A lower bound worked in full for LiS, (3e, 4o)

The bond length is set to 2.14 Å. H is the Coulomb Hamiltonian of 3 electrons in the 4 natural orbitals of a ²B₁ CASSCF/cc-pVDZ solution, with 8 inner orbitals (6 a₁, 1 b₁, 1 b₂) kept full.

Orbitals (C2v labels; outer means beyond the valence shells):
1 (b₂), 2 (b₁): S 3pπ
3 (b₂): partly outer π
4 (b₁): partly outer S pπ

With E_pq = Σ_σ a†_pσ a_qσ, and leaving out the constant energy of the nuclei and inner orbitals, H = Σ h_pq E_pq + ½ Σ (pq|rs)(E_pq E_rs − δ_qr E_ps). The integrals below, rounded to whole millihartrees (mEh), define this finite model, whose lower bounds say nothing about the continuum. Those not related to them by permutation symmetry are zero.
h₁₁ = −1117, h₂₂ = −1134, h₃₃ = −514, h₄₄ = −477, h₁₃ = −175, h₂₄ = 147
(11|11) = 429, (22|22) = 450, (33|33) = 338, (44|44) = 343, (11|22) = 392, (11|33) = 363, (11|44) = 336, (22|33) = 339, (22|44) = 373, (33|44) = 310
(12|12) = 24, (13|13) = 75, (14|14) = 9, (23|23) = 9, (24|24) = 72, (34|34) = 15
(11|13) = 92, (11|24) = −75, (12|14) = −5, (12|23) = 7, (12|34) = −15, (13|22) = 85, (13|24) = −55, (13|33) = 68, (13|44) = 62, (14|23) = −9, (14|34) = 2, (22|24) = −92, (23|34) = −4, (24|33) = −59, (24|44) = −65

Enclose its lowest doublet energy E by a trial state and a certificate short enough to check.

Energy bounds are rounded outwards (lower ones down, upper ones up), and floors on eigenvalues are rounded down. Gaps come from the printed energies.

The determinant Φ with occupations |2100⟩ has E₀ = 2h₁₁ + h₂₂ + (11|11) + 2(11|22) − (12|12) = −2179. These orthogonal functions have its spin:
E₃₁²Φ/2, with coupling to Φ (13|13) = 75, lies −2h₁₁ + 2h₃₃ − (11|11) + (33|33) − 2(11|22) + 2(22|33) + (12|12) − (23|23) = 1024 above it
E₃₁E₄₂Φ, with squared norm 2 and coupling to Φ 2(13|24) − (14|23) = −101
E₃₂E₂₁Φ, with squared norm 2 and coupling to Φ h₁₃ + (11|13) + (12|23) + (13|22) = 9
On Φ and these, H − E₀ has the lower triangle [0; 75, 1024; −101, −95, 2286; 9, −36, 19, 935]. The coefficients 1, −0.07, 0.04, −0.01 give E ≤ −2179 − 9.5249/1.0083 ≤ −2188.44. Full CI, which is numerically exact, gives E ≤ −2188.778, so the correlation energy E₀ − E is 9.778 mEh.

On 3 electrons, H is a sum over pairs of K = (h + h′)/2 + v, where h and h′ act on the pair's two electrons and v is their repulsion. A doublet has on average 1.5 singlet and 1.5 triplet pairs. Each costs at least K's lowest eigenvalue for its spin (the D condition). The normalized pair 11 has 2×(−1117)/2 + 429 = −688.0, and 12 has (−1117 − 1134)/2 + 392 ± 24. Here are K's blocks, as rounded lower triangles, each with a floor on its eigenvalues that was proved by exact elimination.
Singlet 11, 13, 22, 24, 33, 44: [−688.0; 6.4, −377.5; 24.0, 9.9, −684.0; −7.1, −24.0, −26.2, −360.5; 75.0, −27.6, 9.0, −5.7, −176.0; 9.0, 2.8, 72.0, 12.0, 15.0, −134.0] ≥ −718.4
Singlet 12, 14, 23, 34: [−709.5; −6.5, −452.0; 4.5, −70.0, −476.0; −64.0, −23.5, 10.5, −170.5] ≥ −717.4
Triplet 12, 14, 23, 34: [−757.5; 3.5, −470.0; 9.5, 40.0, −494.0; −46.0, −27.5, −18.5, −200.5] ≥ −761.6
Triplet 13, 24: [−527.5; −6.0, −504.5] ≥ −529.0
So E ≥ −1.5×718.4 − 1.5×761.6 = −2220.0, a gap of 319% of the correlation energy.

Holes give the Q condition. The full shell has the Fock elements F₁₁ = −1117 + 429 + 2×392 − 24 + 2×363 − 75 + 2×336 − 9 = 1386, F₂₂ = −1134 + 450 + 2×392 − 24 + 2×339 − 9 + 2×373 − 72 = 1419, F₃₃ = −514 + 338 + 2×363 − 75 + 2×339 − 9 + 2×310 − 15 = 1749, F₄₄ = −477 + 343 + 2×336 − 9 + 2×373 − 72 + 2×310 − 15 = 1808, F₁₃ = 270 and F₂₄ = −269, and the energy tr(h + F) = 3120. Its 5 holes have −F for h and the same repulsion, and form 4 singlet and 6 triplet pairs.
Singlet 11, 13, 22, 24, 33, 44: [−264.0; 34.6, −345.8; 24.0, 9.9, −259.5; −7.1, −24.0, −35.0, −361.8; 75.0, 0.7, 9.0, −5.7, −536.5; 9.0, 2.8, 72.0, 3.2, 15.0, −561.0] ≥ −583.1
Singlet 12, 14, 23, 34: [−285.3; −12.8, −453.5; 24.5, −70.0, −444.0; −64.0, −3.5, 4.3, −564.3] ≥ −579.0
Triplet 12, 14, 23, 34: [−333.3; −2.8, −471.5; −10.5, 40.0, −462.0; −46.0, −7.5, −12.3, −594.3] ≥ −603.7
Triplet 13, 24: [−495.8; −6.0, −505.8] ≥ −508.7
So E ≥ 3120 − 4×583.1 − 6×603.7 = −2834.6, a gap of 6605%.

Subtracting squares first does better. Let γ_pq = ⟨E_pq⟩ and Γ_pq,rs = Σ_στ ⟨a†_pσ a†_qτ a_sτ a_rσ⟩ = Γ_qp,sr = Γ_rs,pq in a real state, so that ⟨H⟩ = Σ h_pq γ_pq + ½ Σ (pr|qs) Γ_pq,rs. ‖B‖² is ⟨B†B⟩ summed over any spin components, P†_pq = a†_p↑a†_q↓ + a†_q↑a†_p↓ (one term if p = q), and σ_pq = a†_p σ a_q with Pauli's matrices.
s₁ = ‖P†₁₁ + 0.76P†₂₂ + 0.12P†₁₃ + 0.06P†₃₃‖² = 1.61 − 1.0144γ₁₁ − 0.5776γ₂₂ − 0.018γ₃₃ − 0.2544γ₁₃ + 0.5Γ₁₁,₁₁ + 0.0144Γ₁₃,₁₃ + 0.0144Γ₁₃,₃₁ + 0.2888Γ₂₂,₂₂ + 0.0018Γ₃₃,₃₃ + 0.24Γ₁₁,₁₃ + 0.76Γ₁₁,₂₂ + 0.06Γ₁₁,₃₃ + 0.1824Γ₁₃,₂₂ + 0.0144Γ₁₃,₃₃ + 0.0456Γ₂₂,₃₃
s₂ = ‖E₁₃ − 0.82E₂₄ + 0.11E₃₁ − 0.11E₄₂‖² = 0.0121γ₁₁ + 0.0121γ₂₂ + γ₃₃ + 0.6724γ₄₄ + 1.0121Γ₁₃,₃₁ + 0.6845Γ₂₄,₄₂ + 0.22Γ₁₁,₃₃ − 0.4004Γ₁₂,₃₄ − 1.6642Γ₁₄,₃₂ + 0.1804Γ₂₂,₄₄
s₃ = ‖E₁₄ − 0.73E₂₃ − 0.19E₁₂ − 0.09E₂₁‖² = 0.0081γ₁₁ + 0.0361γ₂₂ + 0.5329γ₃₃ + γ₄₄ + 0.1314γ₁₃ − 0.38γ₂₄ + 0.0442Γ₁₂,₂₁ + Γ₁₄,₄₁ + 0.5329Γ₂₃,₃₂ + 0.0342Γ₁₁,₂₂ − 0.18Γ₁₁,₂₄ + 0.1314Γ₁₂,₂₃ − 0.38Γ₁₂,₄₁ + 0.2774Γ₁₃,₂₂ − 1.46Γ₁₃,₄₂
s₄ = ‖σ₄₄ − 0.8σ₂₄ + 0.72σ₃₃‖² = 1.5552γ₃₃ + 4.92γ₄₄ − 1.28Γ₂₄,₂₄ − 0.64Γ₂₄,₄₂ − 1.5552Γ₃₃,₃₃ − 1.44Γ₃₄,₃₄ − 2.88Γ₃₄,₄₃ − 3Γ₄₄,₄₄ + 2.304Γ₂₃,₃₄ + 1.152Γ₂₃,₄₃ + 4.8Γ₂₄,₄₄
s₅ = ‖E₂₄ + 0.74E₁₃ − 0.14E₂₂ + 0.1E₁₁‖² = 0.01γ₁₁ + 0.0196γ₂₂ + 0.5476γ₃₃ + γ₄₄ + 0.148γ₁₃ − 0.28γ₂₄ + 0.01Γ₁₁,₁₁ − 0.028Γ₁₂,₁₂ + 0.5476Γ₁₃,₃₁ + 0.0196Γ₂₂,₂₂ + Γ₂₄,₄₂ + 0.148Γ₁₁,₁₃ + 0.2Γ₁₂,₁₄ − 0.2072Γ₁₂,₃₂ + 1.48Γ₁₄,₃₂ − 0.28Γ₂₂,₂₄
s₆ = ‖σ₁₃ − 0.48σ₂₄ − 0.07σ₃₁ − 0.05σ₂₂‖² = 0.0147γ₁₁ + 0.0075γ₂₂ + 3γ₃₃ + 0.6912γ₄₄ + 0.144γ₂₄ − 2.0098Γ₁₃,₁₃ − 1.0049Γ₁₃,₃₁ − 0.0075Γ₂₂,₂₂ − 0.4608Γ₂₄,₂₄ − 0.2304Γ₂₄,₄₂ + 0.42Γ₁₁,₃₃ + 0.186Γ₁₂,₂₃ + 0.093Γ₁₂,₃₂ − 0.0672Γ₁₂,₃₄ − 0.1344Γ₁₂,₄₃ + 1.92Γ₁₄,₂₃ + 0.96Γ₁₄,₃₂ − 0.144Γ₂₂,₂₄

In ⟨H⟩ − 28s₁ − 197.6s₂ − 35.7s₃ − 24.5s₄ − 30s₅ − 18.9s₆, these coefficients change:
constant: −1.61×28 = −45.08
γ₁₁: −1117 + 1.0144×28 − 0.0121×197.6 − 0.0081×35.7 − 0.01×30 − 0.0147×18.9 ≈ −1091.85
γ₂₂: −1134 + 0.5776×28 − 0.0121×197.6 − 0.0361×35.7 − 0.0196×30 − 0.0075×18.9 ≈ −1122.24
γ₃₃: −514 + 0.018×28 − 197.6 − 0.5329×35.7 − 1.5552×24.5 − 0.5476×30 − 3×18.9 ≈ −841.35
γ₄₄: −477 − 0.6724×197.6 − 35.7 − 4.92×24.5 − 30 − 0.6912×18.9 ≈ −809.17
γ₁₃: −350 + 0.2544×28 − 0.1314×35.7 − 0.148×30 ≈ −352.01
γ₂₄: 294 + 0.38×35.7 + 0.28×30 − 0.144×18.9 ≈ 313.24
Γ₁₁,₁₁: 214.5 − 0.5×28 − 0.01×30 = 200.2
Γ₁₂,₁₂: 392 + 0.028×30 = 392.84
Γ₁₂,₂₁: 24 − 0.0442×35.7 ≈ 22.42
Γ₁₃,₁₃: 363 − 0.0144×28 + 2.0098×18.9 ≈ 400.58
Γ₁₃,₃₁: 75 − 0.0144×28 − 1.0121×197.6 − 0.5476×30 + 1.0049×18.9 ≈ −122.83
Γ₁₄,₄₁: 9 − 35.7 = −26.7
Γ₂₂,₂₂: 225 − 0.2888×28 − 0.0196×30 + 0.0075×18.9 ≈ 216.47
Γ₂₃,₃₂: 9 − 0.5329×35.7 ≈ −10.02
Γ₂₄,₂₄: 373 + 1.28×24.5 + 0.4608×18.9 ≈ 413.07
Γ₂₄,₄₂: 72 − 0.6845×197.6 + 0.64×24.5 − 30 + 0.2304×18.9 ≈ −73.22
Γ₃₃,₃₃: 169 − 0.0018×28 + 1.5552×24.5 ≈ 207.05
Γ₃₄,₃₄: 310 + 1.44×24.5 = 345.28
Γ₃₄,₄₃: 15 + 2.88×24.5 = 85.56
Γ₄₄,₄₄: 171.5 + 3×24.5 = 245
Γ₁₁,₁₃: 184 − 0.24×28 − 0.148×30 = 172.84
Γ₁₁,₂₂: 24 − 0.76×28 − 0.0342×35.7 ≈ 1.5
Γ₁₁,₂₄: −10 + 0.18×35.7 ≈ −3.57
Γ₁₁,₃₃: 75 − 0.06×28 − 0.22×197.6 − 0.42×18.9 = 21.91
Γ₁₂,₁₄: −150 − 0.2×30 = −156
Γ₁₂,₂₃: 14 − 0.1314×35.7 − 0.186×18.9 ≈ 5.79
Γ₁₂,₃₂: 170 + 0.2072×30 − 0.093×18.9 ≈ 174.46
Γ₁₂,₃₄: −110 + 0.4004×197.6 + 0.0672×18.9 ≈ −29.61
Γ₁₂,₄₁: −10 + 0.38×35.7 ≈ 3.57
Γ₁₂,₄₃: −18 + 0.1344×18.9 ≈ −15.46
Γ₁₃,₂₂: 14 − 0.1824×28 − 0.2774×35.7 ≈ −1.01
Γ₁₃,₃₃: 136 − 0.0144×28 ≈ 135.6
Γ₁₃,₄₂: −18 + 1.46×35.7 ≈ 34.12
Γ₁₄,₂₃: −30 − 1.92×18.9 ≈ −66.29
Γ₁₄,₃₂: −110 + 1.6642×197.6 − 1.48×30 − 0.96×18.9 ≈ 156.3
Γ₂₂,₂₄: −184 + 0.28×30 + 0.144×18.9 ≈ −172.88
Γ₂₂,₃₃: 9 − 0.0456×28 ≈ 7.72
Γ₂₂,₄₄: 72 − 0.1804×197.6 ≈ 36.35
Γ₂₃,₃₄: −8 − 2.304×24.5 ≈ −64.45
Γ₂₃,₄₃: −118 − 1.152×24.5 ≈ −146.22
Γ₂₄,₄₄: −130 − 4.8×24.5 = −247.6
Sharing each, unrounded, among its equal moments gives new integrals, and a new K.
Singlet 11, 13, 22, 24, 33, 44: [−691.45; −2.24, −688.85; 1.50, −0.71, −689.30; −2.53, 2.06, −11.49, −625.86; 21.91, −28.57, 7.72, −5.66, −427.25; 9.00, 2.83, 36.35, −64.33, 15.00, −319.17] ≥ −693.51
Singlet 12, 14, 23, 34: [−691.78; 2.09, −641.21; 2.12, 45.01, −652.82; −22.54, −24.00, −27.02, −394.42] ≥ −693.50
Triplet 12, 14, 23, 34: [−736.63; −1.47, −587.81; 3.67, −111.29, −632.77; −7.08, −28.00, −37.42, −565.54] ≥ −736.98
Triplet 13, 24: [−443.19; −32.06, −479.41] ≥ −498.13
So E ≥ −45.08 − 1.5×693.51 − 1.5×736.98 ≥ −2190.82, a gap of 21%, and with the short trial state −2190.82 ≤ E ≤ −2188.44.

What each square buys, with the weights optimized afresh each time:
square | E ≥ with those up to it | E ≥ with all but it
s₁ | −2201.4 | −2212.0
s₂ | −2194.0 | −2200.7
s₃ | −2193.2 | −2192.7
s₄ | −2192.2 | −2193.0
s₅ | −2191.8 | −2191.8
s₆ | −2190.8 | −2191.8

A semidefinite program over all squares of aa, a†a† and a†a (DQG) certifies −2189.921 (a gap of 12%, in 0.06 s). Adding T1 and T2′, the sums of two squares of cubic operators whose three-electron terms cancel, gives −2188.799 (a gap of 0.21%, in 0.2 s).